Ising tree of seven spins with a mode that stretches two bonds

With Pauli matrices X, Y, Z, and no cut-off on the quanta, whose energy is the unit,
H = h + a†a + gV(a + a†), g = 0.6,
h = X₁ + X₂ + X₃ + X₄ + X₅ + X₆ + X₇ + Z₁Z₂ + Z₂Z₃ + Z₂Z₆ + Z₂Z₇ + Z₃Z₄ + Z₄Z₅,
V = Z₂Z₃ + Z₄Z₅.
Enclose the lowest energy E.

Bounds are rounded outwards (lower ones down, upper ones up). Gaps come from the printed numbers.

h has the lowest level −8.634. With |A|² = A†A, dropping |a + gV|² leaves h − 0.36V² ≥ −9.694, where
V² = 2 + 2Z₂Z₃Z₄Z₅.
The bound ignores the commutators
C = [h, V] = −2i(Y₂Z₃ + Z₂Y₃ + Y₄Z₅ + Z₄Y₅),
D = [V, C] = −4(X₂ + X₃ + X₄ + X₅),
C†C = 16 + 8(X₂X₃ + X₄X₅) + 8(Y₂Z₃Y₄Z₅ + Y₂Z₃Z₄Y₅ + Z₂Y₃Y₄Z₅ + Z₂Y₃Z₄Y₅).

Eigenstates have ⟨[H, Va]⟩ = ⟨(C − V)a − gV²⟩ = 0. Adding cg times this and its adjoint turns the square into |a + g(1 − c)V − gcC|², and leaves h − g²[(1 + c²)V² − c(1 − c)D + c²C†C]. Its lowest level, a lower bound on E for any c, is at least −9.610 at c = 0.03, −9.568 at 0.05, −9.512 at 0.1, −9.525 at 0.15 and −9.608 at 0.2 (near the best of eleven values tried, 60 ms in all). For c = 0.1 the operator is
h − 0.3636V² + 0.0324D − 0.0036C†C = −0.7848 + X₁ + X₆ + X₇ + 0.8704(X₂ + X₃ + X₄ + X₅) + Z₁Z₂ + Z₂Z₃ + Z₂Z₆ + Z₂Z₇ + Z₃Z₄ + Z₄Z₅ − 0.0288(X₂X₃ + X₄X₅) − 0.0288(Y₂Z₃Y₄Z₅ + Y₂Z₃Z₄Y₅ + Z₂Y₃Y₄Z₅ + Z₂Y₃Z₄Y₅) − 0.7272Z₂Z₃Z₄Z₅.

The adiabatic bound works with the coordinate q = (a + a†)/2 instead. The zero-point energy of an oscillator of frequency κ gives a†a ≥ (1 − κ²)q² − (1 − κ)/2, and what is left can be minimized at each q. The lowest level of h + 1.2qV is concave in q, so it lies above its chords, and its slope is at most 2.4 in size. At q = −1.4, −1.2, …, 1.4 it is at least −8.312, −8.14, −8.038, −8.012, −8.064, −8.19, −8.383, −8.634, −8.932, −9.267, −9.63, −10.015, −10.417, −10.831, −11.255. With κ = 0.2 the worst piece is −8.347 − 2.07q + 0.96q² − 0.4, at q ≈ 1.078, so E ≥ −9.863. A finer and wider grid gives −9.861 at κ = 0.2, and a coherent state at q = 1 gives E ≤ −9.416.

Ritz gives −9.095 with 1 quantum, −9.305 with 2, −9.436 with 4 and −9.453071 with 8. From below, E ≥ x if every 128×128 pivot Fₙ = h + n − x − (n + 1)g²VFₙ₊₁⁻¹V is positive, where a completed square shows Fₙ ≥ n/2 for large n. With that and Ritz at 20 quanta, E is in [−9.4531001, −9.4531000] (0.5 s). Relative to the shift from h's level (≈ 0.819) the gaps are 29% (square), 7.2% (commutator) and 50% (adiabatic).

uncertified means | h | V² | D | C†C
lowest level at c = 0 | −8.55 | 3.17 | 9.06 | 22.33
at c = 0.1 | −8.47 | 3.33 | 7.79 | 21.89
Ritz state, with ⟨a†a⟩ ≈ 1.0 | −8.38 | 3.40 | 7.06 | 22.75

As g varies, with the lower bounds on the left:
g | square | commutator (c) | adiabatic (κ) | E | coherent state
0.15 | −8.695 | −8.678 (0.15) | −8.826 (0.8) | [−8.672, −8.671] | −8.664
0.3 | −8.883 | −8.819 (0.15) | −9.068 (0.6) | [−8.795, −8.794] | −8.771
0.45 | −9.210 | −9.086 (0.15) | −9.394 (0.35) | [−9.038, −9.037] | −9.000
0.6 | −9.694 | −9.512 (0.1) | −9.861 (0.2) | [−9.454, −9.453] | −9.416
0.9 | −11.208 | −10.996 (0.1) | −11.401 (0.1) | [−10.940, −10.939] | −10.920
1.2 | −13.510 | −13.326 (0.05) | −13.773 (0.05) | [−13.292, −13.291] | −13.280